Free energy of a sixteen-vertex model on the square lattice

Each edge of the infinite square lattice is empty (0) or carries a bond (1). A vertex has Boltzmann weight 1 with no bond or two bonds at a right angle; 3 with two bonds in line or three bonds; 2 with four bonds; and is otherwise forbidden. Bound κ = lim Z^(1/N), where Z sums these weights on a rectangle of N vertices, with the outgoing edges free. The free energy per vertex is −kT ln κ.

Bounds are rounded outwards (lower ones down, upper ones up). Gaps and percentages come from the printed numbers.

Let λₙ and μₙ be the growth factors of Z per row on an open strip and on a cylinder, with rows of n vertices. Building Z column by column instead uses a matrix S that is symmetric, because the weights are mirror symmetric. Rayleigh's principle for S, with half of a strip as trial vector, gives κ^(n−m) ≥ λₙ/λₘ for even m < n, and tr Sⁿ gives κⁿ ≤ μₙ for even n (Calkin–Wilf).

Each growth factor is the top eigenvalue of a transfer matrix T, in which a row stands for the n edges that lead to the next. Rows equivalent under spatial symmetry form one class. Entry (i, j) sums the weights of all rows of class j that can follow one of class i. Rows that are forbidden, or that nothing can follow, are left out.

With no vertices a row is one free edge, so λ₀ = 2.
Strip of 1, on 0, 1: T = [4 5; 5 11], so λ₁ = (15 + √149)/2 ≈ 13.603.
Strip of 2, on 00, 01, 11: T = [10 26 17; 13 38 26; 17 52 61] has the characteristic factor x³ − 109x² + 1329x − 1044, so λ₂ ≈ 95.148.
Cylinder of 2, joined both ways round, on 00, 01, 11: T = [10 18 11; 9 20 12; 11 24 31] has the characteristic factor x³ − 61x² + 559x − 630, so μ₂ ≈ 50.092.
Strip of 3, on 000, 001, 010, 011, 101, 111: T = [28 74 33 86 49 56; 37 100 43 124 66 89; 33 86 39 96 56 59; 43 124 48 176 89 145; 49 132 56 178 111 135; 56 178 59 290 135 338] maps (9, 13, 10, 19, 19, 35) to (6069, 8788, 6758, 12589, 12933, 23313), so 12589/19 ≤ λ₃ ≤ 12933/19. Numerically, λ₃ ≈ 668.88.
Cylinder of 3, on 000, 001, 011, 111: T = [28 81 93 36; 27 83 96 41; 31 96 139 69; 36 123 207 170] maps (18, 19, 27, 48) to (6282, 6623, 9447, 16734), so 6623/19 ≤ μ₃ ≤ 9447/27. Numerically, μ₃ ≈ 349.11.
Strip of 4, on 0000, 0001, 0010, 0011, 0101, 0110, 0111, 1001, 1011, 1111: T = [82 218 186 242 246 109 284 145 320 185; 109 286 244 354 328 142 410 186 476 293; 93 244 202 256 262 126 320 160 332 203; 121 354 256 470 372 155 582 257 662 496; 123 328 262 372 392 165 452 219 548 306; 109 284 252 310 330 225 558 185 406 346; 142 410 320 582 452 279 994 293 802 803; 145 372 320 514 438 185 586 261 690 466; 160 476 332 662 548 203 802 345 1084 753; 185 586 406 992 612 346 1606 466 1506 1873], so λ₄ ≈ 4706.5.
Cylinder of 4, on 0000, 0001, 0011, 0101, 0111, 1111: T = [82 324 364 174 408 119; 81 326 372 174 436 135; 91 372 492 198 624 238; 87 348 396 218 504 138; 102 436 624 252 926 381; 119 540 952 276 1524 943] maps (12, 13, 18, 14, 25, 45) to (29739, 31317, 43866, 34558, 61947, 109983), so 31317/13 ≤ μ₄ ≤ 29739/12. Numerically, μ₄ ≈ 2453.7.

Each eigenvalue lies between a Rayleigh quotient and the largest ratio (Tv)ᵢ/vᵢ of a positive vector (Collatz–Wielandt), and what follows uses those enclosures unrounded, or the exact values. The table takes the best m, and gives the least gap so far in ln κ over the estimated entropy, Δ ≈ 1.05 per vertex.
n | m | κ ≥ | κ ≤ | gap/Δ | time
1 | 0 | 6.8016 | – | – | <0.01 s
2 | 0 | 6.8973 | 7.0776 | 2.5% | <0.01 s
3 | 2 | 7.0299 | – | 0.64% | <0.01 s
4 | 2 | 7.0331 | 7.0381 | 0.068% | <0.01 s
5 | 4 | 7.03742 | – | 0.0092% | <0.01 s
6 | 4 | 7.03752 | 7.03767 | 0.0020% | <0.01 s
7 | 6 | 7.037654 | – | 0.00022% | <0.01 s
8 | 6 | 7.0376577 | 7.0376623 | 6.2×10⁻⁵% | <0.01 s
9 | 8 | 7.03766189 | – | 5.5×10⁻⁶% | <0.01 s
10 | 8 | 7.037661988 | 7.037662130 | 1.9×10⁻⁶% | 0.01 s
11 | 10 | 7.037662119 | – | 1.5×10⁻⁷% | <0.01 s

In ln κ, the row n = 4 lies 0.062% of Δ below the best lower bound and 0.0059% above the best upper one, whereas the naive λ₄^(1/4) = 8.283 lies 16% above the upper.

Altogether 7.037662119 ≤ κ ≤ 7.037662130, so 1.9512760296 ≤ ln κ ≤ 1.9512760313. Averaging each vertex weight independently, like Pauling, gives κ ≈ 4 × 25/16 = 6.2500, whose logarithm lies 11% of Δ below the lower bound.